Beyond T2 with three-electron density matrices: sulfur trioxide (SO₃), (8e, 8o)

The model geometry is planar D3h, with these bond lengths in Å: each S–O 1.44. H is the Coulomb Hamiltonian of 8 electrons in the 8 natural orbitals of a ¹A₁ CASSCF/cc-pVDZ solution, with 16 inner orbitals (8 a₁, 1 a₂, 2 b₁, 5 b₂) kept full. This finite model is defined by its integrals in double precision, and its lower bounds say nothing about the continuum.

Orbitals (C2v labels; main atomic weights; outer means beyond the valence shells):
1 (a₁): σ(S–O); O2/O3 2p 46%, S 3s 43%
2 (b₂): σ(S–O2, S–O3); O2/O3 2p 69%, S 3p 24%
3 (a₁): σ(S–O1); O1 2p 59%, O2/O3 2p 20%
4 (b₁): mixed π; O1 2p 78%, S 3p 11%
5 (b₁): π*(S–O); S 3p 40%, O1 2p 19%, non-valence 23%
6 (a₁): σ*(S–O); S 3s 41%, O1 2p 22%, O2/O3 2p 19%
7 (b₂): σ*(S–O2, S–O3); S 3p 46%, O2/O3 2p 23%, non-valence 17%
8 (a₁): partly outer

The determinant Φ with occupations |22220000⟩ lies at −621.9869 hartree. E is H's lowest singlet eigenvalue, in millihartree (mEh) from there, and −E will be called the correlation energy. How much of the gap that the two-electron conditions leave do the four three-electron conditions close, and which of them matter?

Energy bounds are rounded outwards (lower ones down, upper ones up). The gaps and percentages that follow come from the printed numbers, except the last sentence's shares, which are rounded to add up to 100%.

⟨H⟩ is linear in the one- and two-electron density matrices (the moments), so its minimum under conditions that every state obeys is a lower bound, here certified in interval arithmetic. The minimizing moments are called the optimum. With annihilators a, occupations n = a†a and their total N, ⟨B†B⟩ ≥ 0 for any linear combination B of monomials aa (D), a†a† (Q) or a†a (G). For aaa (T1) or a†aa (T2), the three-electron terms cancel in ⟨B†B + BB†⟩ ≥ 0. The moments are spin-invariant, and obey the sum rules ⟨X(N − 8)⟩ = ⟨XS_z⟩ = 0 for X = 1 or a†a.

Full CI (492 ¹A₁ functions) gives a state Ψ with the leading weights |22220000⟩ 0.948, |22202000⟩ 0.013, |22111100⟩ 0.012, |22020200⟩ 0.0046, |11220110⟩ 0.0034, |20220020⟩ 0.0018. Ψ proves E ≤ −102.0457 and is numerically exact, so a lower bound's gap to that is its own slack. With two-electron moments alone:
conditions | E ≥ | gap | gap over −E | seconds
DQG | −109.31 | 7.2643 | 7.1% | 0.2
DQG+T1 | −104.57 | 2.5243 | 2.5% | 0.4
DQG+T1+T2 | −102.371 | 0.3253 | 0.32% | 2.2

T1 and T2 each ask only that a sum of two squares be positive. With three-electron moments as further unknowns, each square can be held positive alone: ⟨B†B⟩ ≥ 0 for B of type aaa (D3) and a†a†a† (Q3), which add up to T1, and a†aa (E3) and a†a†a (F3), which add up to T2. The sum rules, now also with X = a†a†aa, tie the 56 electron triples to the 28 pairs. The unknowns grow from 352 to 4,488, and the new conditions are matrices of these sizes, by spatial symmetry.
operators | a₁ | a₂ | b₁ | b₂
D3, Q3, spin 1/2 | 52 | 32 | 42 | 42
D3, Q3, spin 3/2 | 12 | 16 | 14 | 14
E3, F3, spin 1/2 | 160 | 96 | 128 | 128
E3, F3, spin 3/2 | 64 | 48 | 56 | 56

Each line below adds some of them to DQG+T1+T2. An eigenvalue is the least value of a condition's mean square over B with coefficients of norm 1, and the last column has those below −10⁻⁵ of the conditions left out, at the optimum found. That optimum is uncertified. Its three-electron moments do not enter ⟨H⟩ and need not be unique, so one violated inequality can sometimes be mended at no cost, even where the whole condition cannot.
added | E ≥ | gap over −E | share of the DQG+T1+T2 gap closed | seconds | eigenvalues
D3 and Q3 | −102.371 | 0.32% | 0% | 58 | E3 −0.0026, F3 −0.0027
E3 | −102.1036 | 0.057% | 82% | 59 | Q3 −0.00053, F3 −0.00066
F3 | −102.1114 | 0.064% | 80% | 60 | D3 −0.00041, Q3 −0.00001, E3 −0.00062
E3 and F3 | −102.0548 | 0.0089% | 97% | 70 | –
all four | −102.0543 | 0.0084% | 97% | 73 | –

With D3 and Q3, the optimum violates F3, for example on orbitals 3 [σ(S–O1)], 4 [mixed π] and 7 [σ*(S–O2, S–O3)]. Take B₁ = a†₃↑a†₃↓a₇↓ and B₂ = a†₄↑a†₄↓a₇↓.
rounded mean of | Ψ | optimum
B₁†B₁ = (1−n₃↑)(1−n₃↓)n₇↓ = n₇↓ − n₃↑n₇↓ − n₃↓n₇↓ + n₃↑n₃↓n₇↓ | 0.000182 | 0.000172
B₂†B₂ = (1−n₄↑)(1−n₄↓)n₇↓ | 0.000100 | 0.000075
B₁†B₂ = n₇↓a†₄↑a†₄↓a₃↓a₃↑ | 0.000026 | 0.000162
In the last column the cross term's size exceeds the Cauchy–Schwarz limit √(0.000172×0.000075) = 0.000114. For B = B₁ − B₂, ⟨B†B⟩ = 0.000172 + 0.000075 − 2×0.000162 = −0.000077, against 0.000230 in Ψ. T2 lets this pass, because the optimum's ⟨BB†⟩ is about 1.9, which makes up for it. Imposing this 2×2 block alone gains next to nothing.

With E3, the optimum violates F3, for example on orbitals 1 [σ(S–O)], 2 [σ(S–O2, S–O3)] and 4 [mixed π]. Take B₁ = a†₁↑a†₂↑a₄↓ and B₂ = a†₁↑a†₄↑a₂↓.
rounded mean of | Ψ | optimum
B₁†B₁ = (1−n₁↑)(1−n₂↑)n₄↓ = n₄↓ − n₁↑n₄↓ − n₂↑n₄↓ + n₁↑n₂↑n₄↓ | 0.00011 | 0.00015
B₂†B₂ = (1−n₁↑)n₂↓(1−n₄↑) | 0.00011 | 0.00005
B₁†B₂ = −(1−n₁↑)a†₄↑a†₄↓a₂↓a₂↑ | 0.00000 | −0.00019
In the last column the cross term's size exceeds the Cauchy–Schwarz limit √(0.00015×0.00005) = 0.00009. For B = B₁ + B₂, ⟨B†B⟩ = 0.00015 + 0.00005 − 2×0.00019 = −0.00018, against 0.00022 in Ψ. T2 lets this pass, because the optimum's ⟨BB†⟩ is about 0.027, which makes up for it. Imposing this 2×2 block alone gains next to nothing.

With F3, the optimum violates E3, for example on orbitals 6 [σ*(S–O)], 7 [σ*(S–O2, S–O3)] and 8 [partly outer]. Take B₁ = a†₈↓a₈↑a₆↑ and B₂ = a†₇↓a₇↑a₆↑.
rounded mean of | Ψ | optimum
B₁†B₁ = n₆↑n₈↑(1−n₈↓) = n₆↑n₈↑ − n₆↑n₈↑n₈↓ | 0.00014 | 0.00003
B₂†B₂ = n₆↑n₇↑(1−n₇↓) | 0.00010 | 0.00000
B₁†B₂ = n₆↑a†₇↓a†₈↑a₈↓a₇↑ | −0.00003 | 0.00009
In the last column B₂ has a mean square of about zero, which by Cauchy–Schwarz leaves no room for such a cross term. For B = B₁ − B₂, ⟨B†B⟩ = 0.00003 + 0.00000 − 2×0.00009 = −0.00015, against 0.00030 in Ψ. T2 lets this pass, because the optimum's ⟨BB†⟩ is about 0.0066, which makes up for it. Imposing this 2×2 block alone gains next to nothing.

The optima can be compared with Ψ. In this selection, n with no arrow counts both spins, and S is an orbital's spin.
rounded mean of | Ψ | all four | DQG+T1+T2 | DQG
n₁ | 1.988 | 1.988 | 1.988 | 1.985
n₂ | 1.981 | 1.981 | 1.981 | 1.980
n₃ | 1.969 | 1.969 | 1.968 | 1.967
n₄ | 1.956 | 1.956 | 1.956 | 1.951
n₅ | 0.044 | 0.044 | 0.044 | 0.048
n₆ | 0.038 | 0.038 | 0.038 | 0.042
n₇ | 0.013 | 0.013 | 0.013 | 0.015
n₈ | 0.011 | 0.011 | 0.011 | 0.012
a†₅↑a†₅↓a₄↓a₄↑ | −0.116 | −0.116 | −0.116 | −0.118
a†₆↑a†₆↓a₃↓a₃↑ | −0.069 | −0.069 | −0.070 | −0.075
a†₇↑a†₇↓a₂↓a₂↑ | −0.043 | −0.043 | −0.043 | −0.048
S₄·S₅ | −0.010 | −0.010 | −0.010 | −0.009
S₃·S₆ | −0.008 | −0.008 | −0.008 | −0.008

So −102.0543 ≤ E ≤ −102.0457. The three-electron conditions divide the gap by about 0.3253/0.0086 = 38, for 33 times the run time. What is left is the sum of the certificate's squares in Ψ. In the one found, before rounding, F3 holds 49%, E3 holds 44%, Q3 holds 4% and D3 holds 3%.